An exciton in a spherical nanocrystal with an ionized acceptor

An electron (1) and a hole (2) have the mass ratio m₂/m₁ = 4. In excitonic units, without image forces, H = −0.4∇₁² − 0.1∇₂² + 1/r₁ − 1/r₂ − 1/r₁₂, in the continuum ball r < 1.5, with ψ = 0 at its wall. Enclose E, the lowest L = 0 level.

Bounds are rounded outwards (lower ones, floors and orbital energies down, and upper ones and Ritz values up). Gaps and differences come from the printed numbers.

With T₁ and T₂ the kinetic terms, 0.6T₁ + 0.03T₂ − 1/r₁₂ is hydrogen-like with 1/μ = 0.486, so it's at least −μ/2 ≥ −1.029. The rest, with 0.4T₁ and 0.97T₂, has independent particles. Their orbitals, bounded by local energies and named as in hydrogen, put floors under the first levels. The last column is an estimate from above, from the largest basis below.
level | orbitals | their energies | floor | Ritz value
1 | 1s 1s | 2.105, −2.578 | −1.502 | −0.705
2 | 1s 2s | 2.105, −0.401 | 0.675 | 1.608
3 | 2p 2p | 2.616, −0.520 | 1.067 | 3.013
4 | 2s 1s | 4.709, −2.578 | 1.102 | 3.569
5 | 2p 3p | 2.616, 0.927 | 2.514 | 4.558
Given a floor ρ under level 2, Temple's inequality is E ≥ ⟨H⟩ − variance/(ρ − ⟨H⟩) for ⟨H⟩ < ρ. Lehmann's method optimizes it, and can use any later floor that exceeds the previous level's Ritz value, as at level 2.

Let x₁, x₂ and x₁₂ be the distances in units of the radius. Trial functions are (1 − x₁)(1 − x₂) times a polynomial Q in them.
Q = 1 has, in the unit ball, ⟨−½∇₁²⟩ = 5, ⟨−½∇₂²⟩ = 5, ⟨1/x₁⟩ = 5/2, ⟨1/x₂⟩ = 5/2 and ⟨1/x₁₂⟩ = 25/14. In H these count 16/45, 4/45, 2/3, −2/3 and −2/3 times. So ⟨H⟩ ≈ 1.7778 + 0.4444 + 1.6667 − 1.6667 − 1.1905, and E ≤ 1.032. That is above the floor 0.675, so Temple's bound is void.
Q = −1 + x₂ has ⟨−½∇₁²⟩ = 5, ⟨−½∇₂²⟩ = 7, ⟨1/x₁⟩ = 5/2, ⟨1/x₂⟩ = 7/2 and ⟨1/x₁₂⟩ = 133/66. So ⟨H⟩ ≈ 1.7778 + 0.6222 + 1.6667 − 2.3333 − 1.3434, and E ≤ 0.390. With variance 6.055, Temple subtracts 6.055/0.285: E ≥ −20.9, which is weaker than level 1's floor.
Q = −4 − 2x₁ + 11x₂ + x₁₂ + x₁² + x₁x₂ − 8x₂² − x₂x₁₂ has ⟨−½∇₁²⟩ = 559923/111557, ⟨−½∇₂²⟩ ≈ 14.1507, ⟨1/x₁⟩ = 267792/111557, ⟨1/x₂⟩ = 570115/111557 and ⟨1/x₁₂⟩ = 253995/111557. So ⟨H⟩ ≈ 1.7846 + 1.2578 + 1.6003 − 3.4070 − 1.5179, and E ≤ −0.282. With variance 4.279, Temple subtracts 4.279/0.9572: E ≥ −4.76, which is weaker than level 1's floor.

All Q up to a given degree, with gaps relative to ⟨1/r₁₂⟩ ≈ 1.60:
degree | functions | level whose floor is used | Lehmann lower | Ritz upper | relative gap | seconds, given the integrals
0 | 1 | – | no bound | 1.032 | – | 0.003
1 | 4 | 2 | −9.8 | 0.19 | 6.2 | 0.007
2 | 10 | 2 | −3.6 | −0.36 | 2.0 | 0.008
3 | 20 | 2 | −2.1 | −0.618 | 0.93 | 0.007
4 | 35 | 2 | −1.08 | −0.691 | 0.24 | 0.009
5 | 56 | 2 | −0.759 | −0.7035 | 0.035 | 0.01
7 | 120 | 2 | −0.70584 | −0.705061 | 4.9e-4 | 0.02
9 | 220 | 2 | −0.705153 | −0.705070 | 5.2e-5 | 0.04
The first of these printed bounds to beat the floor −1.502 is at degree 4.

At degree 5, keeping only some powers of x₁₂, with the best Ritz value standing for E:
powers | functions | Lehmann | Ritz | E − Lehmann | Ritz − E
0 only | 21 | −1.14 | −0.659 | 0.43 | 0.046
0, 2, 4 | 34 | −1.10 | −0.690 | 0.39 | 0.015
0, 1 | 36 | −0.84 | −0.7007 | 0.13 | 0.0044

The best function's kinetic energies are 1.794 and 2.586, and the central charge contributes 1.573 and −5.060 (uncertified). As the radius varies:
radius | lower | upper
0.9 | 2.63700 | 2.63701
1.2 | 0.33761 | 0.33766
1.5 | −0.70516 | −0.70507
1.8 | −1.26333 | −1.26317
So E changes sign between 1.2 and 1.5.